# Bounds from the two-particle reduced Hamiltonian: 6 electrons in 5 orbitals of thietane

Thietane (C₃H₆S, SMILES C1CSC1, with its heavy atoms numbered from the left). Bond lengths in Å: S–C4 1.83; C4–H10 1.09. We keep 6 electrons in 5 localized RHF/6-31G* orbitals, and freeze the other 34. Filled in the mean field: 1 = σ(C4–H10), 2 = σ(S–C4), 3 = p(S). Empty: 4 = σ*(S–C4), 5 = σ*(C4–H10).

H = Σ h_pq E_pq + ½ Σ (pq|rs) (E_pq E_rs − δ_qr E_ps), where E_pq = a†_p↑ a_q↑ + a†_p↓ a_q↓. It is defined by these rounded integrals, in units of 10 millihartree, with h_pq = h_qp and (pq|rs) = (qp|rs) = (rs|pq). Any others are zero.
h11 = −258, h22 = −275, h33 = −202, h44 = −203, h55 = −168, h12 = −13, h13 = −4, h14 = 8, h15 = −20, h23 = −2, h24 = 10, h25 = −4, h35 = −2, h45 = 4
(11|11) = 70, (11|22) = 38, (11|33) = 23, (11|44) = 39, (11|55) = 64, (22|22) = 61, (22|33) = 39, (22|44) = 52, (22|55) = 38, (33|33) = 46, (33|44) = 36, (33|55) = 23, (44|44) = 50, (44|55) = 39, (55|55) = 64
(12|12) = 2, (14|14) = 2, (15|15) = 16, (23|23) = 2, (24|24) = 13, (25|25) = 1, (34|34) = 2, (45|45) = 2
(11|12) = 2, (11|13) = −1, (11|23) = 1, (11|24) = −11, (11|25) = 2, (11|35) = 2, (11|45) = −1, (22|12) = 2, (22|13) = 1, (22|14) = −3, (22|15) = 8, (22|24) = −3, (22|45) = −1, (33|14) = −2, (33|15) = 2, (33|24) = 7, (33|35) = −1, (44|12) = 1, (44|13) = 1, (44|14) = −2, (44|15) = 9, (44|24) = −5, (55|12) = 1, (55|13) = −1, (55|15) = −1, (55|23) = 1, (55|24) = −11, (55|25) = 2, (55|35) = 2
(12|14) = −2, (12|15) = 1, (12|23) = 1, (12|24) = −1, (12|25) = 1, (12|45) = −1, (13|15) = 1, (14|15) = −1, (14|25) = −1, (14|45) = 2, (15|24) = −4, (15|25) = −1, (15|45) = 1, (23|25) = 1, (23|34) = 2, (24|35) = −1, (25|45) = −2

Proved bounds are rounded outwards, and the gaps between them come from the printed numbers. Means, estimates and other approximate numbers below are rounded one at a time, so a list of them can miss its exact total in the last digit, and one that shows as zero may just be small. The bounds and gains that are used to compare choices come from unrounded coefficients, so a proof with rounded ones can differ from them. Choices that are combined are tuned again together, so their gains do not simply add.

The aim is to bound the lowest energy E of 6 electrons from below, with a proof that diagonalizes only a two-particle matrix.

## A trial state

H is small enough to diagonalize numerically, so we use the ground state and its energy to choose a short trial state, allowing up to nine configurations and 36 determinants in all. For an upper bound, mix these configurations, where |↑22↓0⟩ means a†_1↑ a†_2↑ a†_2↓ a†_3↑ a†_3↓ a†_4↓ acting on the vacuum, and so on:
φ1 = |22200⟩
φ2 = |02202⟩
φ3 = |20220⟩
φ4 = |↑↑2↓↓⟩ − 2|↑↓2↑↓⟩ + |↑↓2↓↑⟩ + |↓↑2↑↓⟩ − 2|↓↑2↓↑⟩ + |↓↓2↑↑⟩
φ5 = |↑22↓0⟩ − |↓22↑0⟩
φ6 = |22020⟩
The determinant |22200⟩ has the energy −2·258 − 2·275 − 2·202 + 70 + 61 + 46 + 4·38 + 4·23 + 4·39 − 2·2 − 2·2 = −901. By the Slater–Condon rules, the lower triangle of ⟨φi|H + 901|φj⟩ is
φ1: 0
φ2: 16, 176
φ3: 13, 0, 125
φ4: −24, −18, −18, 1926
φ5: −2, 2, 2, −6, 134
φ6: 2, 0, 2, 0, 0, 92
Take ψ = 100 φ1 − 9 φ2 − 10 φ3 + φ4 + 2 φ5 − 2 φ6. Then ⟨ψ|H + 901|ψ⟩ = −31026 and ⟨ψ|ψ⟩ = 10205, so E ≤ −901 − 31026/10205 ≤ −904.04.

## Putting every pair in the lowest pair state

Each of N particles belongs to N − 1 pairs, so H is the sum over all pairs of M/(N − 1), where M = h(1) + h(2) + (N − 1) v(1, 2) is Coleman's reduced Hamiltonian for two particles, and v is the repulsion. If M's lowest eigenvalue is m, then M − m is a sum of projectors on pair states, each of which contributes the square of an operator that removes a pair. There are N(N − 1)/2 pairs, so E ≥ N m/2.

Write s12 for the singlet pair state of orbitals 1 and 2, t12 for their triplets, and so on. The diagonal of M is 2 h_pp + (N − 1)(pp|pp) for s_pp, and h_pp + h_qq + (N − 1)((pp|qq) ± (pq|pq)) for s_pq and t_pq. All eigenvalues below include the off-diagonal elements too, and were bounded in exact arithmetic.

With N = 6 electrons, the diagonal is
s11 −166, s12 −333, s13 −345, s14 −256, s15 −26, s22 −245, s23 −272, s24 −153, s25 −248, s33 −174, s34 −215, s35 −255, s44 −156, s45 −166, s55 −16
t12 −353, t13 −345, t14 −276, t15 −186, t23 −292, t24 −283, t25 −258, t34 −235, t35 −255, t45 −186
Its lowest singlet and triplet eigenvalues are at least −365.59 and −368.28, so E ≥ −3·368.28 = −1104.84.

The same can be done with the 4 holes. The completely filled state has the energy −437. Holes repel each other as electrons do, and their one-particle matrix is minus the Fock matrix of that state, h′_pq = −h_pq − Σ_r (2 (pq|rr) − (pr|rq)):
h′11 = −120, h′22 = −102, h′33 = −82, h′44 = −160, h′55 = −205, h′12 = 4, h′13 = 4, h′14 = 4, h′15 = −14, h′23 = −2, h′24 = 26, h′25 = −1, h′35 = −1, h′45 = −1

With N = 4 holes, the diagonal is
s11 −30, s12 −102, s13 −133, s14 −157, s15 −85, s22 −21, s23 −61, s24 −67, s25 −190, s33 −26, s34 −128, s35 −218, s44 −170, s45 −242, s55 −218
t12 −114, t13 −133, t14 −169, t15 −181, t23 −73, t24 −145, t25 −196, t34 −140, t35 −218, t45 −254
Its lowest singlet and triplet eigenvalues are at least −249.16 and −255.21, so E ≥ −437 − 2·255.21 = −947.42.

Holes do better, so go on with holes. The bound is still about 43.4 below the upper bound.

## Limits on how the pairs can be distributed

From now on let s12 and t12 also stand for the mean numbers of hole pairs in those states, and n1 for the mean number of holes in orbital 1. Counting pairs gives 3 n1 = 2 s11 + Σ_q (s1q + t1q), over q ≠ 1. The bound lets all 6 pairs sit in one state, which fermions can't do. None of these quantities can be negative:
- 3 − Σ s, summed over all singlet states, which is half the excess of the total spin squared over its least value.
- 1 − n_p + s_pp, 2 − n_p − n_q + 2 s_pq and 6 − 3 n_p − 3 n_q + 2 t_pq, from squaring the operators that add a pair of holes (the D condition).
- n_p − 2 s_pp, n_p + s_pq − t_pq and 3 n_p − 3 s_pq − t_pq, from squaring the operators that flip a spin in p, or move a particle from p to q without or with a spin matrix (the G condition).
Subtracting any positive multiples of them from H only lowers it, and changes only the diagonal of M and a constant. Subtracting x s_pq or x t_pq lowers that element by 3x, and subtracting x n_p lowers each element by x for each of its particles in p.

Optimizing all 71 quantities together shows that they could raise the bound to about −917.94 (computed, not proved), and we look for a short proof that comes close to that. We add a few quantities at a time, and stop when the rest would close little of the gap to the upper bound.

## Round 1

The bound so far would be reached by about these numbers of pairs, after sharing out any under 0.1 among the rest:
t45 = 6
They imply n ≈ (0.00, 0.00, 0.00, 2.00, 2.00), against (0.02, 0.02, 0.00, 1.98, 1.98) in ψ. By itself a quantity can help only if it is negative for these numbers, and it can be used most heavily if it is nearly zero in ψ. Each table has a selection of the quantities not yet subtracted. Of those that are clearly negative, it has up to seven that are most negative compared with their effect on M, and any with Σ s. Of those that are clearly positive, it has the one that is smallest in ψ. The last column is what each quantity would add alone, with the best multiples (computed, not proved).

| quantity | for these numbers | in ψ | gain |
| --- | --- | --- | --- |
| 3 − Σ s | 3.00 | 0.00 | 0.0 |
| 1 − n4 + s44 | −1.00 | 0.01 | 18.3 |
| 1 − n5 + s55 | −1.00 | 0.01 | 10.3 |
| 2 − n4 − n5 + 2 s45 | −2.00 | 0.00 | 2.1 |
| n4 + s45 − t45 | −4.00 | 0.02 | 4.2 |
| n5 + s45 − t45 | −4.00 | 0.02 | 4.2 |

Optimizing these together, and leaving out those that add little, leads us to subtract
6.4(3 − Σ s) + 28.6(1 − n4 + s44) + 4(n4 + s45 − t45)

This leaves the constant 47.8 to pay, and the diagonal of M becomes
s11 −10.8, s12 −82.8, s13 −113.8, s14 −113.2, s15 −65.8, s22 −1.8, s23 −41.8, s24 −23.2, s25 −170.8, s33 −6.8, s34 −84.2, s35 −198.8, s44 −187.4, s45 −210.2, s55 −198.8
t12 −114, t13 −133, t14 −144.4, t15 −181, t23 −73, t24 −120.4, t25 −196, t34 −115.4, t35 −218, t45 −217.4
Its lowest singlet and triplet eigenvalues are at least −218.9 and −218.92, so E ≥ −437 − 2·218.92 − 47.8 = −922.64.

## Round 2

The bound so far would be reached by about these numbers of pairs, after sharing out any under 0.1 among the rest:
s25 = 0.16, s35 = 0.16, s44 = 0.15, s45 = 1.01, s55 = 1.47, t35 = 0.85, t45 = 2.2
They imply n ≈ (0.00, 0.05, 0.34, 1.17, 2.44).

| quantity | for these numbers | in ψ | gain |
| --- | --- | --- | --- |
| n3 − 2 s33 | 0.34 | 0.00 | 0.0 |
| n5 − 2 s55 | −0.50 | 0.00 | 0.5 |
| 2 − n1 − n5 + 2 s15 | −0.44 | 0.00 | 1.5 |
| 6 − 3 n1 − 3 n5 + 2 t15 | −1.32 | 0.00 | 2.9 |
| 6 − 3 n2 − 3 n5 + 2 t25 | −1.48 | 0.05 | 3.0 |
| 2 − n3 − n5 + 2 s35 | −0.46 | 0.02 | 0.3 |
| 6 − 3 n3 − 3 n5 + 2 t35 | −0.63 | 0.05 | 1.4 |
| 3 n4 − 3 s45 − t45 | −1.72 | 0.05 | 3.5 |

Optimizing these together with the ones subtracted earlier, and leaving out those that add little, leads us to subtract, in all,
7.7(3 − Σ s) + 21.4(1 − n4 + s44) + 7.8(n4 + s45 − t45) + 3.2(3 n4 − 3 s45 − t45)

This leaves the constant 44.5 to pay, and the diagonal of M becomes
s11 −6.9, s12 −78.9, s13 −109.9, s14 −129.9, s15 −61.9, s22 2.1, s23 −37.9, s24 −39.9, s25 −166.9, s33 −2.9, s34 −100.9, s35 −194.9, s44 −203.1, s45 −209.5, s55 −194.9
t12 −114, t13 −133, t14 −165, t15 −181, t23 −73, t24 −141, t25 −196, t34 −136, t35 −218, t45 −217
Its lowest singlet and triplet eigenvalues are at least −218.8 and −218.82, so E ≥ −437 − 2·218.82 − 44.5 = −919.14.

## Where the slack is

As we saw, all the quantities together give about −917.94. They only change the diagonal of M. The full D, Q and G conditions, whose squares also mix different orbitals, would give about −904.34 with the same limit on the spin (both computed, not proved).

The lower bound is at most 15.10 below the upper bound. Evaluating each nonnegative part in ψ shows where that slack lies.

| part | slack |
| --- | --- |
| 7.7(3 − Σ s) | 0.00 |
| 21.4(1 − n4 + s44) | 0.22 |
| 7.8(n4 + s45 − t45) | 0.14 |
| 3.2(3 n4 − 3 s45 − t45) | 0.15 |
| the pairs above the lowest eigenvalue of M | 14.59 |

## Result

So −919.14 ≤ E ≤ −904.04 is proved for this Hamiltonian. The window is 15.10 wide (about 151 millihartree). Diagonalizing in floating point gives E ≈ −904.23, which isn't part of the proof.